Sharing the kinetic energy among the terms of the potential −0.5/r^(3/2) + r²

In the continuum in three dimensions, H = −∇² + V(r) (ħ = 1, mass ½), with V(r) = −0.5/r^(3/2) + r². Bound the lowest level E for ℓ = 0, ℓ = 2 and ℓ = 4 by splitting H into two one-term problems. Errors, in brackets, are relative to the kinetic energy.

Bounds are rounded outwards (lower ones down, upper ones up), and the scaled levels ε are rounded down. Errors come from the printed numbers.

Give each term a share x of T = −∇². The lowest level of a sum is at least the sum of the lowest levels, which by scaling are 0.0625ε/x³ for −0.5/r^(3/2) and √x ε for r². Each ε is the level for coefficients of unit size. It depends on λ, where the centrifugal term is (λ² − ¼)/r². For r², ε = 2 + 2λ. Validated node counts bound ε from below in the other cases. The best shares make ⟨T⟩ equal in the pieces' own ground states. Next, λ²/r² can have its own shares y, so that a piece's kinetic part is proportional to x(−d²/dr² − 1/(4r²)) + yλ²/r², and its own λ is λ√(y/x). The best y make the pieces agree on ⟨1/r²⟩ too. Moments are uncertified, as is a piece's slack, which is its energy in the true state minus its lowest level. Errors are measured from the middle of the true level's interval.

For ℓ = 0, λ = 0.5, and the true level has 2.2041 < E < 2.2042, ⟨T⟩ ≈ 1.91 and ⟨1/r²⟩ ≈ 3.19. With ε = −0.29863 and 3, equal shares give −0.149 + 2.121, or E ≥ 1.97 (12%), and ⟨T⟩ ≈ 0.896 and 2.12. Shares 0.411 and 0.589 give −0.269 + 2.302, or E ≥ 2.03 (9.1%), with ⟨T⟩ ≈ 1.96 and 1.95, and ⟨1/r²⟩ ≈ 4.73 and 2.61. With both kinds of share:
term | x | y | own λ | ε | level | ⟨1/r²⟩ | share of slack
−0.5/r^(3/2) | 0.17 | 0.653 | 0.97995 | −0.0194897 | −0.2479 | 3.39 | 77%
r² | 0.83 | 0.347 | 0.32329 | 2.64658 | 2.4111 | 3.40 | 23%
This sums to E ≥ 2.163 (2.2%), so y removes 76% of the error. The radial function exp(−½(r/b)²) has ⟨H⟩ ≈ 1.5/b² − 0.691367/b^(3/2) + 1.5b². At b = 0.905 that is 1.8314 − 0.8030 + 1.2285, so E ≤ 2.257 (2.8%). The radial function exp(−½(r/b)^1.6) has ⟨H⟩ ≈ 0.977966/b² − 0.545483/b^(3/2) + 2.36128b². At b = 0.719 that is 1.8918 − 0.8947 + 1.2207, so E ≤ 2.218 (0.73%).

For ℓ = 2, λ = 2.5, and the true level has 6.754963 < E < 6.754964, ⟨T⟩ ≈ 3.59 and ⟨1/r²⟩ ≈ 0.414. With ε = −0.000197046 and 7, equal shares give −0.0001 + 4.950, or E ≥ 4.94 (51%), and ⟨T⟩ ≈ 0.000591 and 4.95. Shares 0.0566 and 0.9434 give −0.0679 + 6.7990, or E ≥ 6.731 (0.67%), with ⟨T⟩ ≈ 3.60 and 3.60, and ⟨1/r²⟩ ≈ 0.506 and 0.412. With both kinds of share:
term | x | y | own λ | ε | level | ⟨1/r²⟩
−0.5/r^(3/2) | 0.0089 | 0.0686 | 6.9408 | −0.00000070114 | −0.062161 | 0.414
r² | 0.9911 | 0.9314 | 2.4235 | 6.84707 | 6.816532 | 0.414
This sums to E ≥ 6.75437 (0.017%), so y removes 98% of the error. The radial function r² exp(−½(r/b)²) has ⟨H⟩ ≈ 3.5/b² − 0.241979/b^(3/2) + 3.5b². At b = 0.987 that is 3.592806 − 0.246775 + 3.409592, so E ≤ 6.75563 (0.019%).

For ℓ = 4, λ = 4.5, and the true level has 10.840811 < E < 10.840812, ⟨T⟩ ≈ 5.56 and ⟨1/r²⟩ ≈ 0.225. With ε = −0.00000809249 and 11, equal shares give −4×10⁻⁶ + 7.778, or E ≥ 7.77 (55%), and ⟨T⟩ ≈ 0.0000243 and 7.78. Shares 0.0229 and 0.9771 give −0.04212 + 10.87332, or E ≥ 10.8312 (0.17%), with ⟨T⟩ ≈ 5.52 and 5.56, and ⟨1/r²⟩ ≈ 0.253 and 0.225. With both kinds of share:
term | x | y | own λ | ε | level | ⟨1/r²⟩
−0.5/r^(3/2) | 0.0033 | 0.0256 | 12.534 | −0.0000000230342 | −0.040060 | 0.226
r² | 0.9967 | 0.9744 | 4.4494 | 10.8987 | 10.880702 | 0.225
This sums to E ≥ 10.84064 (0.0031%), so y removes 98% of the error. The radial function r⁴ exp(−½(r/b)²) has ⟨H⟩ ≈ 5.5/b² − 0.158438/b^(3/2) + 5.5b². At b = 0.995 that is 5.555415 − 0.159634 + 5.445138, so E ≤ 10.84092 (0.0020%).